How much charge puts ClC²²⁺'s 1sσ level at −200?

An electron in ℝ³ has H = −½Δ − λ(17/r_A + 6/r_B) in atomic units, with A and B fixed 0.2 apart. 1sσ is the lowest level with axial angular momentum 0. We enclose the coupling λ at which its energy is −200.

Bounds are rounded outwards (lower ones down, upper ones up), and the denominator ⟨P·WP⟩ is rounded down. Gaps come from the printed bounds.

Put ξ = (r_A+r_B)/0.2, η = (r_B−r_A)/0.2 and ψ = e^(−2ξ)P(ξ,η). Times 2r_Ar_B, the equation becomes LP = λWP, with W = 4.6ξ + 2.2η ≥ 2.4 and
LP = −(ξ²−1)(P_ξξ − 4P_ξ) − 2ξ(P_ξ − 2P) − (1−η²)(P_ηη − 4P) + 2ηP_η.
L is symmetric for the weight e^(−4ξ), under which ξ and η are independent, with ⟨ξ⟩ = 5/4, ⟨ξ²⟩ = 13/8, ⟨ξ³⟩ = 71/32, ⟨ξ⁴⟩ = 103/32, ⟨η²⟩ = 1/3, ⟨η⁴⟩ = 1/5, ⟨η⁶⟩ = 1/7, ⟨η⁸⟩ = 1/9, ⟨η¹⁰⟩ = 1/11 and ⟨η¹²⟩ = 1/13.

λ is the lowest eigenvalue of this problem, and Temple's bound needs a floor ρ under the second. The values of 1/λ are the eigenvalues of the attraction relative to −½Δ + 200. For one charge Z they are (1/20)Z times 1 (once), 1/2, 1/3, …, from hydrogen's levels at m = 0. By Weyl's inequality, the sum's second is at most A's second plus B's first. So 1/λ₂ ≤ (17/20)(1/2) + (3/10)(1), and ρ = 40/29 will do. Adding the two top ones already gives λ ≥ 20/23.

L acts as
L(1) = 4 + 4ξ − 4η²,
L(η) = 6η + 4ξη − 4η³,
L(η²) = −2 + 10η² + 4ξη² − 4η⁴,
L(η³) = −6η + 16η³ + 4ξη³ − 4η⁵,
L(ξη⁴) = −12ξη² − 4η⁴ + 22ξη⁴ + 8ξ²η⁴ − 4ξη⁶,
so P = 4 + 6η + 6η² + 4η³ + ξη⁴ has LP = 4 + 16ξ + 12η + 24ξη + 44η² + 12ξη² + 40η³ + 16ξη³ − 28η⁴ + 22ξη⁴ − 16η⁵ + 8ξ²η⁴ − 4ξη⁶ and WP = 18.4ξ + 8.8η + 27.6ξη + 13.2η² + 27.6ξη² + 13.2η³ + 18.4ξη³ + 8.8η⁴ + 4.6ξ²η⁴ + 2.2ξη⁵.
Then ⟨P·LP⟩/⟨P·WP⟩ ≈ 529.358/491.855, the mean, is between 1.0762 and 1.0763, so λ ≤ 1.0763. The residual f = LP − 1.08WP is
4 − 3.872ξ + 2.496η − 5.808ξη + 29.744η² − 17.808ξη² + 25.744η³ − 3.872ξη³ − 37.504η⁴ + 22ξη⁴ − 16η⁵ + 3.032ξ²η⁴ − 2.376ξη⁵ − 4ξη⁶.
Averaged over η, f² is about 92.602 − 153.01ξ + 71.870ξ² − 7.5048ξ³ + 1.0214ξ⁴, and its exact coefficients give ⟨f²⟩ ≤ 4.77. The variance is at most ⟨f²/W⟩/⟨P·WP⟩, and W ≥ 2.4 puts that under 4.77/(2.4×491.855) ≤ 0.00405. Temple's bound, mean − variance/(ρ − mean), is λ ≥ 1.0762 − 0.00405/(40/29 − 1.0763) ≥ 1.062.

Goerisch's device recovers what W ≥ 2.4 wastes: for any polynomial w, ⟨f²/W⟩ ≤ 2⟨fw⟩ − ⟨Ww²⟩ + ⟨(f−Ww)²⟩/2.4. From 1.99 at w = 0, the best w of degrees (0,1) in ξ and η gives 1.88 (λ ≥ 1.0635), (1,2) gives 1.17 (λ ≥ 1.0683), (1,4) gives 0.834 (λ ≥ 1.0706), (2,6) gives 0.696 (λ ≥ 1.0715) and (4,8) gives 0.688 (λ ≥ 1.0715).

At w = 0, dropping any term but the 4 from 4 + 6η + 6η² + 4η³ + ξη⁴ leaves [0.28, 1.18] without 6η, [0.39, 1.14] without 6η², [0.87, 1.10] without 4η³ and [1.034, 1.079] without ξη⁴.

Lehmann's method maximizes Temple's bound over all P of given degrees in ξ and η, still with ρ = 40/29. The small w has the same degrees as P, and the large w, which the gap refers to, one more in ξ and two more in η. Each row raises whichever degree turns out to help more.
degrees | λ ≥ (small w) | λ ≥ (large w) | λ ≤ | gap/λ | time
(0,0) | none | none | 1.334 | – | 1 ms
(0,1) | 0.388 | 0.801 | 1.149 | 32% | 1 ms
(0,2) | 0.959 | 1.022 | 1.087 | 6.0% | 3 ms
(0,3) | 1.049 | 1.064 | 1.078 | 1.3% | 4 ms
(0,4) | 1.0646 | 1.0723 | 1.0764 | 0.38% | 6 ms
(1,4) | 1.07400 | 1.07481 | 1.07560 | 0.073% | 20 ms
(1,5) | 1.07524 | 1.07543 | 1.07555 | 0.011% | 20 ms
(2,5) | 1.075461 | 1.075502 | 1.075542 | 0.0037% | 50 ms
(2,6) | 1.0755254 | 1.0755347 | 1.0755400 | 0.00049% | 70 ms

By scaling, charges 17 and 6 at the distance 0.2λ have the energy (−200)/λ². By the virial theorem, distance times energy falls as they part, so ClC²²⁺ at 0.2 has 1sσ above (−200)/1.075534 ≥ −186.0.